Ranking 4 shapes of H₆⁵⁺

Shape I: Sites 1–6 are fixed at (0,0,0), (0,0,2), (1,1,1), (1,1,3), (2,2,2) and (2,2,4), in units of 1.8/√3.
Shape II: Sites 1–6 are fixed at (0,1,1), (1,0,0), (2,1,1), (3,0,0), (3,0,2) and (3,2,2), in units of 1.8/√3.
Shape III: Sites 1–6 are fixed at (0,0,0), (1,1,1), (1,1,3), (2,2,0), (2,2,2) and (3,3,3), in units of 1.8/√3.
Shape IV: Sites 1–6 are fixed at (0,1,0), (1,0,1), (1,2,1), (2,1,0), (3,0,1) and (3,2,1), in units of 1.8/√3.
Each site holds a proton. An electron in ℝ³ has H = −½Δ − Σ Zᵢ/rᵢ in atomic units, Zᵢ being the 6 charges and rᵢ its distances to them. How do I, II, III and IV rank by the ground energy E, and by E + U with the nuclear repulsion U?

Bounds are rounded outwards (lower ones down, upper ones up). Differences and the percentage come from the printed bounds.

First, each one's point group, its repulsion, and the upper bound from an atomic orbital exp(−Zᵢrᵢ) on the best site:
I (C₂h): U = 6/1.8 + 3/√4.32 + 1/√8.64 + 2/√11.88 + 2/3.6 + 1/√25.92 is in [6.449148, 6.449149]. Site 3 feels the potential 3/1.8 + 1/2.08 + 1/3.45 ≈ 2.44, and gives E ≤ −2.78.
II (C₁): U = 5/1.8 + 4/√4.32 + 2/√8.64 + 3/√11.88 + 1/3.6 is in [6.530858, 6.530859]. Site 3 feels the potential 4/1.8 + 1/2.08 ≈ 2.70, and gives E ≤ −3.01.
III (C₂h): U = 5/1.8 + 2/√4.32 + 2/√8.64 + 3/√11.88 + 2/3.6 + 1/5.4 is in [6.031571, 6.031572]. Site 2 feels the potential 3/1.8 + 1/2.08 + 1/3.6 ≈ 2.43, and gives E ≤ −2.77.
IV (Cs): U = 6/1.8 + 5/√4.32 + 2/√8.64 + 2/√11.88 is in [6.999632, 6.999633]. Site 4 feels the potential 4/1.8 + 1/2.08 ≈ 2.70, and gives E ≤ −3.01.

By Lieb's monotonicity theorem, E can't fall if none of the 15 distances shrinks.
E(IV) ≤ E(II): sending IV's sites 1–6 to II's 1, 2, 4, 3, 6, 5 stretches R₁₃ from 1.8 to 3.45 and R₂₅ from 2.08 to 3.6.

Write E = −k²/2. Relative to −½Δ + k²/2, each k/rᵢ has the eigenvalue 1/n on the nth shell of Sturmians (hydrogen orbitals with exponent k) about its site. Raising these to 1/(N+1) past shell N can only strengthen the attraction, and dropping them only weaken it, so finite matrices enclose E (Birman–Schwinger). The table has these enclosures, and how many of the 6 pairs they order.
N | I | II | III | IV | by E | by E+U | time
2 | [−3.87, −2.03] | [−3.87, −2.06] | [−3.83, −1.90] | [−3.93, −2.24] | 0 | 0 | 0.1 s
4 | [−3.22, −2.92] | [−3.27, −3.06] | [−3.12, −2.79] | [−3.42, −3.26] | 2 | 4 | 0.1 s
6 | [−3.169, −3.117] | [−3.237, −3.206] | [−3.064, −3.009] | [−3.393, −3.365] | 6 | 5 | 0.4 s
8 | [−3.160, −3.141] | [−3.231, −3.216] | [−3.055, −3.034] | [−3.387, −3.373] | 6 | 5 | 1.7 s

N = 8 leaves open I/II in E + U. The ground state is invariant under its point group, and the same shells give a floor ρ under the second invariant level. So an invariant Gaussian trial function with variance σ² has Temple's E ≥ ⟨H⟩ − σ²/(ρ − ⟨H⟩).
I: 246 functions (23 s) give E ≤ ⟨H⟩ ≤ −3.1534742 and σ² ≤ 7.14×10⁻⁵; with ρ = −2.12, E(I) ≥ −3.1534742 − 7.14×10⁻⁵/1.0334742 ≥ −3.153544.
II: 678 functions (37 s) give E ≤ ⟨H⟩ ≤ −3.2252920 and σ² ≤ 4.93×10⁻⁵; with ρ = −2.62, E(II) ≥ −3.2252920 − 4.93×10⁻⁵/0.605292 ≥ −3.225374.

With the best bounds above, the differences in E are II − IV in [0.147, 0.162], I − II in [0.07174, 0.07190] and III − I in [0.098, 0.120]. So IV < II < I < III. The widest enclosure is 6.6% of the least difference between IV and III, 0.318. The differences in E + U are I − III in [0.298, 0.320], II − I in [0.00980, 0.00997] and IV − II in [0.307, 0.322]. So III < I < II < IV.